Boundary terms in a cluster bound for the Hubbard model on a chain with 8-rings and four sites per cell at n = 7/8

Spin-½ electrons move on an infinite one-dimensional lattice with sites A, B, C and D in each cell. Each cell's bonds, with the far end's cell offset in brackets, are of three types:
  α: A–D, B–C
  β: B–D
  γ: A–A(1), C–C(1)
Coordination numbers are 3 for A and C, and 2 for B and D.

  H = −Σ_bonds t T_ij + Σ_sites U d_i,

with T_ij = Σ_σ (c†_iσ c_jσ + h.c.), n_i = n_i↑ + n_i↓ and d_i = n_i↑ n_i↓. Here t = 1 and U = 12. There are n = 7/8 electrons per site, or 7/2 per cell, and e is the ground-state energy per site.

Take the cluster A0 A1 B1 C1 D1 A2, with sites numbered 1 to 6 in that order. Sites are named by position, so B1 is site B of cell 1. Which equalities between the means of equivalent operators raise its lower bound on e most, once the weights of H's own terms are optimized?

Bounds are rounded outwards (lower ones down, upper ones up). Gaps and percentages come from the printed numbers.

Averaging a ground state over the lattice's symmetries keeps its energy and gives equivalent terms equal means. The equivalent sites are A ~ C and B ~ D. So if a cluster operator h has the same total coefficient, for each type of term, as one cell of H − μ Σ n_i, then 4e − 3.5μ = ⟨h⟩, which is at least the lowest level λ of h over all sectors of particle number and Sᶻ. Each bound has its own best μ, and a cluster's means refer to a mixture of the lowest states of h with the right density. The cluster has the bonds α 25 34, β 35, γ 12 26. Equal weights give
  h = −(T_12 + T_25 + T_26 + T_34 + T_35) + 6(d_1 + d_2 + d_4 + d_6) + 12(d_3 + d_5) − μ[0.5(n_1 + n_2 + n_4 + n_6) + (n_3 + n_5)],
and e ≥ −0.6737 at μ ≈ 2.03. The largest sector has 400 states. Some of the means that should agree are (uncertified)
  d_1 0.011, d_2 0.044, d_4 0.029;
  T_25 0.514, T_34 0.741;
  n_1 0.747, n_2 0.702, n_4 1.007;
  n_3 0.966, n_5 0.933.
The optimized weights, at μ = 1.9, round to
  h = −1.63 T_25 − 0.37 T_34 − T_35 − 2(T_12 + T_26)/2 + 7.87(d_1 + d_6)/2 + 14.92 d_2 + 1.21 d_4 + 8.43 d_3 + 15.57 d_5 − 1.26(n_1 + n_6)/2 − 2.36 n_2 − 0.18 n_4 − 1.28 n_3 − 2.52 n_5.
With 0, 1, 2, … electrons the lowest levels are about 0.00, −4.49, −7.08, −8.26, −8.93, −9.044, −9.045, −7.96, −4.84, −0.99, 6.13, 18.19, 32.80. The proved minimum gives e ≥ [−9.0450 + 1.9 × 3.5]/4 ≥ −0.5988. A separate certificate, not shown, has less rounded coefficients, and its own minimum over all particle numbers gives −0.5984.

Upper bounds come from trial states. Uncorrelated sites, filled at random so as to minimize just the on-site terms, have energy 0. A Hartree–Fock state in a doubled cell (local spins up to 0.49, a net spin of 0.07 per site, densities that differ by up to 0.48 on equivalent sites) gives e ≤ −0.3561. Matrix-product states of bond dimension 16, 40 and 100 give e ≤ −0.4530, −0.4814 and −0.4969. A gap is the distance from a lower bound to −0.4969, relative to the energy 0.4969 gained over the uncorrelated sites.

If operators F and G are equivalent in the lattice, a multiple of F − G may be added to h, and the best one forces ⟨F⟩ = ⟨G⟩. Below, operators are averaged over the permutations generated by (1 6). We write S_i for the spin at i, X_ij = Σ_σ (c†_iσ c_jσ + h.c.) n_i,−σ, S_ij = ½ c†_i σ c_j + h.c. (σ being the Pauli matrices) and R_kij = c†_k↑ c†_k↓ (c_i↓ c_j↑ + c_j↓ c_i↑) + h.c. For the five types of operator whose means disagree most, among simple ones on up to three orbitals, imposing just the most violated relation gives
  X_12 − X_21, with mean 0.080: e ≥ −0.5837;
  X_52 − X_34, with mean 0.062: e ≥ −0.5939;
  X_35 − X_53, with mean 0.059: e ≥ −0.5947;
  X_43 − X_25, with mean 0.057: e ≥ −0.5951;
  S_3·S_25 − S_5·S_34, with mean 0.044: e ≥ −0.5976.
Each step below makes such trials and keeps the best, reoptimizing all coefficients. An arrow is a translation, and ~ another symmetry.
step | F | G | their sites | ⟨F⟩, ⟨G⟩ before | both after | lower bound | its rise as a share of the starting gap
1 | X_12 | X_21 | A0 A1 ~ A1 A0 | 0.261, 0.181 | 0.211 | −0.5837 | 14%
2 | X_43 | X_25 | C1 B1 ~ A1 D1 | 0.257, 0.165 | 0.181 | −0.5767 | 6.9%
3 | X_35 | X_53 | B1 D1 ~ D1 B1 | 0.253, 0.236 | 0.247 | −0.5763 | 0.4%
4 | X_41 | X_14 | C1 A0 ~ A0 C1 | −0.043, −0.077 | −0.061 | −0.5760 | 0.3%
5 | S_5·S_23 | S_3·S_45 | D1 A1 B1 ~ B1 C1 D1 | −0.203, −0.216 | −0.204 | −0.5759 | 0.1%
6 | n_2 S_4·S_5 | n_4 S_2·S_3 | A1 C1 D1 ~ C1 A1 B1 | 0.048, 0.032 | 0.038 | −0.5758 | 0.1%
7 | S_3·S_4 | S_2·S_5 | B1 C1 ~ A1 D1 | −0.220, −0.237 | −0.234 | −0.5756 | 0.2%
8 | n_3 T_45 | n_5 T_23 | B1 C1 D1 ~ D1 A1 B1 | 0.111, 0.086 | 0.096 | −0.5754 | 0.2%
9 | R_234 | R_425 | A1 B1 C1 ~ C1 A1 D1 | −0.007, −0.014 | −0.009 | −0.5754 | 0%

Optimizing the weights of H's terms imposes 7 relations and gives −0.5984. Whole families, with P_ij = c†_i↑ c†_i↓ c_j↓ c_j↑ + h.c. and Y_ij = Σ_σ (c†_iσ c_jσ + h.c.)(n_i,−σ − n_j,−σ)², add to that:
family | more relations | lower bound | share of that gap closed
+ X_ij | 8 | −0.5760 | 22%
+ n_i d_j | 8 | −0.5800 | 18%
+ S_k·S_ij | 6 | −0.5946 | 3.7%
+ d_k S_i·S_j | 6 | −0.5950 | 3.3%
+ n_i n_j | 2 | −0.5964 | 2.0%
+ n_k n_i n_j | 2 | −0.5965 | 1.9%
+ n_k S_i·S_j | 6 | −0.5971 | 1.3%
+ n_k T_ij | 6 | −0.5975 | 0.9%
+ d_k T_ij | 6 | −0.5975 | 0.9%
+ P_ij | 2 | −0.5978 | 0.6%
+ R_kij | 6 | −0.5980 | 0.4%
+ Y_ij | 2 | −0.5982 | 0.2%
+ T_ij | 1 | −0.5983 | 0.1%
+ d_i d_j | 2 | −0.5983 | 0.1%
+ the families on up to two orbitals together | 27 | −0.5753 | 23%
+ the families on up to three orbitals together | 65 | −0.5746 | 23%
The first eight families' largest mismatches at the optimized weights are X_12 0.261 against X_21 0.181; n_1 d_2 0.012 against n_2 d_1 0.003; S_3·S_25 −0.114 against S_5·S_34 −0.158; d_4 S_3·S_5 −0.0004 against d_2 S_3·S_5 −0.006; n_2 n_5 0.731 against n_3 n_4 0.725; n_2 n_3 n_5 0.634 against n_3 n_4 n_5 0.622; n_4 S_3·S_5 −0.331 against n_2 S_3·S_5 −0.342; n_3 T_45 0.115 against n_5 T_23 0.077.
The family S_i·S_j, with two relations, gains next to nothing alone and has no row. The last row took 2 s from a warm start, and the nine chosen relations reach 97% of its gain over their starting point.

The gap 0.0777 of the best bound splits among the terms of H by the difference of their uncertified means:
term | coefficient per site | mean in the bound | in the best trial state | part of the gap
d_i on A and C | 6 | 0.0228 | 0.0174 | −0.032
d_i on B and D | 6 | 0.0174 | 0.0151 | −0.014
T_ij on α bonds | −0.5 | 0.5865 | 0.5704 | 0.008
T_ij on β bonds | −0.25 | 0.6521 | 0.5594 | 0.023
T_ij on γ bonds | −0.5 | 0.7198 | 0.5341 | 0.093

Result: −0.5746 ≤ e ≤ −0.4969, a gap of 16%. The lower bound comes from adding the families on up to three orbitals together, by a separate certificate that is not shown. The best mean-field energy found, −0.3561, is too high by 0.1408 to 0.2185.